Spectral gap of a quantum graph with seven vertices and 13 wires

The wires are AD, AG, CE, CF, DE, DG, EF of length 1; AB, AC, BC, BE, BG, FG of length 3. The Hamiltonian is −d²/dx², with ψ continuous and outgoing slopes that add up to zero at each vertex, so λ₁ = 0. Bound the gap λ₂. How far does it fall when a wire is cut at its midpoint?

Bounds are rounded outwards (lower ones down, upper ones up). Percentages and ratios come from the printed bounds.

No single cut disconnects the graph, so rearrangement compares it with a ring of the same length 25: λ₂ ≥ 4π²/625 ≥ 0.0631.

From above, take ψ linear on each wire, with A = −1, B = 11, C = −5, D = −3, E = −4, F = −7, G = −2.

wire | ℓ | ∫ψ′² | ∫ψ | ∫ψ²
AB | 3 | 48 | 15 | 111
AC | 3 | 16/3 | −9 | 31
AD | 1 | 4 | −2 | 13/3
AG | 1 | 1 | −3/2 | 7/3
BC | 3 | 256/3 | 9 | 91
BE | 3 | 75 | 21/2 | 93
BG | 3 | 169/3 | 27/2 | 103
CE | 1 | 1 | −9/2 | 61/3
CF | 1 | 4 | −6 | 109/3
DE | 1 | 1 | −7/2 | 37/3
DG | 1 | 1 | −5/2 | 19/3
EF | 1 | 9 | −11/2 | 31
FG | 3 | 25/3 | −27/2 | 67
all | 25 | 898/3 | 0 | 609

Its mean is zero, so λ₂ ≤ (898/3)/609 = 898/1827 ≤ 0.4916.

On all such functions, ∫ψ′² − 0.48∫ψ² has the diagonal (1.387, −0.5867, 1.387, 2.52, 2.373, 1.533, 1.387) and the off-diagonals −1.08 for ℓ = 1 and −0.5733 for ℓ = 3. Of its pivots 1.39, −0.824, 1.95, 1.92, 2.33, 0.130, 0.580, one is negative, so these functions' gap exceeds 0.48. The rest of a general ψ vanishes at the vertices, adds its energy without a cross term, and costs at least π²/9. By Cauchy–Schwarz, 1/λ₂ ≤ 1/0.48 + 9/π², so λ₂ ≥ 0.3338. Dividing the wires into equal elements, the same two arguments give:

length | nodes | lower | upper | width/upper | time
1 | 19 | 0.392 | 0.409 | 4.2% | 2 ms
1/2 | 44 | 0.3943 | 0.3984 | 1.0% | 3 ms
1/4 | 94 | 0.39489 | 0.39588 | 0.25% | 5 ms
1/8 | 194 | 0.39502 | 0.39527 | 0.063% | 20 ms

On a wire of length ℓ, a solution of energy k² is fixed by its end values, which allows an exact count. The number of levels below k² is Σ⌊kℓ/π⌋ plus the number of negative Gaussian pivots of the vertex matrix with diagonal Σ cot kℓ and off-diagonals −1/sin kℓ.

Here every kℓ is below π, so only the pivots count.

k | pivots, A to G | count
0.62854 | 2.10, −1.83, 2.94, 3.14, 3.70, 0.146, 0.00076 | 1
0.62855 | 2.10, −1.83, 2.94, 3.14, 3.70, 0.146, −0.0017 | 2

The count alone gives 0.395062 ≤ λ₂ ≤ 0.395076, and its lower bound is 6.3 times the first one.

A cut only removes a constraint, so it cannot raise λ₂. The same count is repeated for each wire.

cut | trial ψ at its vertices | new λ₂ ≥ | new λ₂ ≤ | change of midpoint
BC | 11, −5 | 0.23118 | 0.23119 | −41%
BE | 11, −4 | 0.24416 | 0.24417 | −38%
BG | 11, −2 | 0.23838 | 0.23839 | −40%
AB | −1, 11 | 0.24363 | 0.24364 | −38%
FG | −7, −2 | 0.28757 | 0.28758 | −27%
AC | −1, −5 | 0.29230 | 0.29231 | −26%
EF | −4, −7 | 0.35464 | 0.35465 | −10%
AD | −1, −3 | 0.38098 | 0.38099 | −3.6%
CF | −5, −7 | 0.35259 | 0.35260 | −11%
AG | −1, −2 | 0.38602 | 0.38603 | −2.3%
CE | −5, −4 | 0.39117 | 0.39118 | −0.99%
DE | −3, −4 | 0.26874 | 0.26875 | −32%
DG | −3, −2 | 0.38956 | 0.38957 | −1.4%

Among these, the largest fall is 41%, for BC.